Model of an ion on a combination sideband and a blue sideband with a Kerr term: bounds on ⟨σz⟩

A doublet (σz = ±1, σ₊ = σ₋† = |↑⟩⟨↓|) couples to untruncated oscillators a and b. In units of a's quantum,
H = a†a + b†b + 0.1σz + 0.2a†²a² + 0.1(abσ₊ + a†b†σ₋) + (a†σ₊ + aσ₋).
Enclose ⟨σz⟩ in the lowest of the states that H connects to |0,0,↓⟩ (no quanta in a, none in b).

Bounds are rounded outwards (lower ones down, upper ones up), and pivots are rounded down. Widths come from the printed numbers.

abσ₊ annihilates |0,0,↓⟩, and a†σ₊ and a†b†σ₋ alternately generate |0,0,↓⟩, |1,0,↑⟩, |2,1,↓⟩, |3,1,↑⟩, |4,2,↓⟩, …. In this chain d(n) = ⟨n|H|n⟩ and β(n) = ⟨n−1|H|n⟩², counting sites from 0.
|2j,j,↓⟩: d(2j) = 2j + j − 0.1 + 0.2(2j)(2j−1) = 0.8j² + 2.6j − 0.1, β(2j) = 0.01j(2j).
|2j+1,j,↑⟩: d(2j+1) = (2j+1) + j + 0.1 + 0.2(2j+1)(2j) = 0.8j² + 3.4j + 1.1, β(2j+1) = 2j+1.
Thus d = −0.1, 1.1, 3.3, 5.3, 8.3, 11.1, 14.9, 18.5, … and β = 0, 1, 0.02, 3, 0.08, 5, 0.18, 7, ….

The lowest state is a trial state for H + εσz, whose lowest level therefore obeys E(ε) ≤ E(0) + ε⟨σz⟩. So E(0) is needed from above, and E(±ε) from below. The state ψ = (100, −57, 2, −1) has Σψ² = 13254 and Σdψ² = −1000 + 3573.9 + 13.2 + 5.3 = 2592.4, and the links subtract 2(5700√1 + 114√0.02 + 2√3) ≥ 11439.1, so ⟨H⟩ ≤ (2592.4 − 11439.1)/13254 ≤ −0.6674. Its own value of σz, (−10000 + 3249 − 4 + 1)/13254 ≈ −0.510, is no bound.

For ε = 0.05, d(2j) = 0.8j² + 2.6j − 0.15 and d(2j+1) = 0.8j² + 3.4j + 1.15. For any weight q > 0, a link can lower the energy by at most qψ(n)² + (β/q)ψ(n−1)², by a completed square. So H ≥ diag R, with R(n) = d(n) − q(n) − β(n+1)/q(n+1) and q(0) = 0. The weights q(2j) = 1.6(2j) and q(2j+1) = 1.6(2j+1) give
R(2j) = 0.8j² + 2.6j − 0.15 − 1.6(2j) − 0.625 = 0.8j² − 0.6j − 0.775,
R(2j+1) = 0.8j² + 3.4j + 1.15 − 1.6(2j+1) − 0.00625(j+1) = 0.8j² + 0.19375j − 0.45625.
Beyond site 3, R(n) ≥ R(4) = 1.225 ≥ x = −0.6942, so there the pivots of H − x, eliminated inwards by p(n) = d(n) − x − β(n+1)/p(n+1), are at least q(n). From q(4) = 6.4, rounding down:
p(3): 6.0442 − 0.08/6.4 → 6.0317
p(2): 3.9442 − 3/6.0317 → 3.4468
p(1): 1.8442 − 0.02/3.4468 → 1.8383
p(0): 0.5442 − 1/1.8383 → 0.0002
All are positive, so E(0.05) ≥ −0.6942.

For ε = −0.05, d(2j) = 0.8j² + 2.6j − 0.05 and d(2j+1) = 0.8j² + 3.4j + 1.05. The same q gives R(2j) = 0.8j² − 0.6j − 0.675 and R(2j+1) = 0.8j² + 0.19375j − 0.55625. Beyond site 3, R(n) ≥ R(4) = 1.325 ≥ x = −0.6429, and from q(4) = 6.4:
p(3): 5.8929 − 0.08/6.4 → 5.8804
p(2): 3.9929 − 3/5.8804 → 3.4827
p(1): 1.6929 − 0.02/3.4827 → 1.6871
p(0): 0.5929 − 1/1.6871 → 0.0001
So E(−0.05) ≥ −0.6429.

Hence ⟨σz⟩ ≥ (−0.6942 + 0.6674)/0.05 = −0.536 and ⟨σz⟩ ≤ (−0.6674 + 0.6429)/0.05 = −0.49. With more digits in the energies:
last site kept | ε | lower | upper | width/range of σz
1 | ±0.1 | −0.559 | −0.464 | 0.048
1 | ±0.01 | −0.67 | −0.35 | 0.16
1 | ±0.001 | −2.04 | 1.01 | 1.5
3 | ±0.1 | −0.544 | −0.479 | 0.033
3 | ±0.01 | −0.5161 | −0.5095 | 0.0033
3 | ±0.001 | −0.5136 | −0.5120 | 8.0e-4
5 | ±0.1 | −0.544 | −0.479 | 0.033
5 | ±0.01 | −0.5160 | −0.5096 | 0.0032
5 | ±0.001 | −0.51314 | −0.51250 | 3.2e-4

The curvature −E″(0) ≈ 0.63 adds about 0.63|ε| to the width at small ε, while errors in the energies are divided by |ε|. From the row with last site 5 and ε = ±0.001, −0.51314 ≤ ⟨σz⟩ ≤ −0.51250.